Temple's bound by hand for the lowest S level of charges −2, −3, +6 with masses 3, 1, 27

Particles 1, 2 and 3 have charges −2, −3, +6 and masses 3, 1, 27, and move in continuous space. With ħ = 1,
H = p₁²/6 + p₂²/2 + p₃²/54 − 12/r₁ − 18/r₂ + 6/r₁₂,
where r₁ and r₂ are measured from particle 3 and p₃ = −p₁ − p₂.
The S sector has L = 0 and even parity. Its continuum starts at E∞ = −194.4, the 1s energy of the pair (1, 3), whose reduced mass is 2.7. Enclose its lowest level E₁ with a single exponential, relative to the binding energy B = E∞ − E₁.

Bounds are rounded outwards (lower ones down, upper ones up). Gaps and the final percentages come from the printed numbers.

Removing the recoil. Particle 3's kinetic energy and a share of particle 1's attraction form a hydrogenic problem, so p₃²/54 − 1.2/r₁ ≥ −27 × 1.2²/2. That leaves an atom with a fixed centre:
H ≥ H′ = p₁²/6 + p₂²/2 − 10.8/r₁ − 18/r₂ + 6/r₁₂ − 19.44

The next level. Removing the positive term 6/r₁₂ lowers the first levels to −356.4 (1s1s), −234.9 (1s2s), −225.18 (2s1s) and −212.4 (1s3s). On 1s1s, 1s2s and 2s1s, r₁₂ has the matrix D ≈ [0.09759, −0.02843, −0.01097; −0.02843, 0.3373, −0.001601; −0.01097, −0.001601, 0.2051], and by Cauchy–Schwarz 1/r₁₂ is at least the operator that is D⁻¹ on them and 0 elsewhere (Bazley's projection). Adding 6D⁻¹ to their energies gives [−292.970, 5.363, 3.434; 5.363, −216.658, 0.429; 3.434, 0.429, −195.739], with eigenvalues −293.46, −216.30 and −195.60. 1s3s and the higher states stay put, so, rounding down, E₂ ≥ −216.4. With no level in between, (H − E₁)(H + 216.4) ≥ 0, which is Temple's E₁ ≥ ⟨H⟩ − σ²/(−216.4 − ⟨H⟩) for a state with ⟨H⟩ < −216.4 and variance σ².

An uncorrelated function. Take φ = exp(−32r₁ − 14.5r₂), with θᵢ the angle at particle i:
Hφ/φ = −16127/54 − 4/(27r₁) − 80/(27r₂) + 6/r₁₂ − (464/27) cos θ₃.
Here ⟨1/r₁⟩ = 32, ⟨1/r₂⟩ = 14.5, ⟨1/r₁₂⟩ ≈ 12.120 and ⟨cos θ₃⟩ = 0, so ⟨H⟩ ≈ −298.648 − 4.741 − 42.963 + 72.720 = −273.632, which rounds up to −273.63. Also ⟨1/r₁₂²⟩ ≈ 257.84, ⟨1/r₁²⟩ = 2048, ⟨1/(r₁r₁₂)⟩ ≈ 418.88, ⟨1/r₂²⟩ = 420.5, ⟨1/(r₂r₁₂)⟩ ≈ 244.26, ⟨cos² θ₃⟩ = 1/3 and ⟨cos θ₃/r₁₂⟩ ≈ 2.1413. The covariances of 1/r₁, 1/r₂, 1/r₁₂ and cos θ₃ are
[1020, 0, 31.0, 0; 0, 210, 68.5, 0; 31.0, 68.5, 111, 2.14; 0, 0, 2.14, 0.333].
Weighted by the coefficients in Hφ/φ, the diagonal gives 22 + 1844 + 3996 + 98 and the cross terms −2932, so σ² ≈ 3030. Subtracting 3030/57.23 gives −326.6 ≤ E₁ ≤ −273.63.

A correlated function. Take φ = exp(−32r₁ − 16.5r₂ + 2.6r₁₂):
Hφ/φ ≈ −335.303 − 4/(27r₁) − 8/(9r₂) + 38/(15r₁₂) + (416/15) cos θ₁ + 42.9 cos θ₂ − (176/9) cos θ₃.
Here ⟨1/r₁⟩ ≈ 30.871, ⟨1/r₂⟩ ≈ 14.310, ⟨1/r₁₂⟩ ≈ 11.295, ⟨cos θ₁⟩ ≈ 0.43422, ⟨cos θ₂⟩ ≈ 0.84212 and ⟨cos θ₃⟩ ≈ −0.068422, so ⟨H⟩ ≈ −335.303 − 4.573 − 12.720 + 28.614 + 12.042 + 36.127 + 1.338 = −274.475, which rounds up to −274.47. The covariances of 1/r₁, 1/r₂, 1/r₁₂, cos θ₁, cos θ₂ and cos θ₃ are
[973.18, −5.1587, 32.738, −3.8765, 1.9841, 0.61085; −5.1587, 214.70, 63.491, 1.9841, −1.9057, 0.15484; 32.738, 63.491, 91.756, −0.55967, −1.0854, 1.9841; −3.8765, 1.9841, −0.55967, 0.26987, −0.033920, −0.23494; 1.9841, −1.9057, −1.0854, −0.033920, 0.077982, −0.059553; 0.61085, 0.15484, 1.9841, −0.23494, −0.059553, 0.32697].
Weighted by the coefficients in Hφ/φ, the diagonal gives 21.4 + 169.6 + 588.9 + 207.6 + 143.5 + 125.0 and the cross terms −485.9, so σ² ≈ 770.1. Subtracting 770.1/58.07 gives −287.74 ≤ E₁ ≤ −274.47.

For scale, a separate calculation with 126 Hylleraas terms gives −275.7865 ≤ E₁ ≤ −275.7848, whose upper end gives B ≈ 81.4. These are several choices of exp(−αr₁ − βr₂ + γr₁₂), some tuned on a coarse grid:
choice | α, β, γ | E₁ ≤ | σ² | E₁ ≥ | gap/B
hydrogenic | 32.4, 17.3571…, 0 | −267.39 | 4614 | −357.9 | 1.1
tuned for ⟨H⟩ at γ = 0 | 31, 13.5, 0 | −274.18 | 3310 | −331.5 | 0.70
tuned for Temple at γ = 0 | 32, 14.5, 0 | −273.63 | 3030 | −326.6 | 0.65
tuned for ⟨H⟩ | 31.5, 15, 1.5 | −274.95 | 1350.5 | −298.02 | 0.28
tuned for Temple | 32, 16.5, 2.6 | −274.47 | 770.1 | −287.74 | 0.16
exact cusps | 32.4, 17.3571…, 4.5 | −272.31 | 1601 | −300.95 | 0.35

One more term, ψ = (1 + t f) exp(−32r₁ − 16.5r₂ + 2.6r₁₂), with t chosen for the lower bound:
f | t | E₁ ≤ | σ² | E₁ ≥ | gap/B
r₁₂² | −3.9 | −273.84 | 676.1 | −285.62 | 0.14
r₁r₂ cos θ₃ | 15 | −275.26 | 425 | −282.49 | 0.089
(r₁ − r₂)² | 3.4 | −274.73 | 660.5 | −286.06 | 0.14
r₁r₂ | −3.5 | −274.38 | 740 | −287.15 | 0.16
r₂² | 6.9 | −274.28 | 723 | −286.78 | 0.15
The table leaves out f = r₁₂, r₁, r₂ and (r₁₂ − r₂), each of which removes under 3% of the lower bound's error. For f = r₁r₂ cos θ₃, in Lehmann's form, E₁ ≥ −216.4 + ‖(H + 216.4)ψ‖²/⟨ψ|H + 216.4|ψ⟩ ≈ −216.4 − (4142.9 − 35.814t + 1.0732t²)/(58.076 + 0.063137t − 0.0035783t²), which at t = 15 is at least −282.49.

Measured from −275.7848, that function's upper bound is 0.64% of B higher and its lower bound 8.2% lower, against 99% without repulsion. Bazley's small matrix itself gives E₁ ≥ −293.5, which is 22% lower.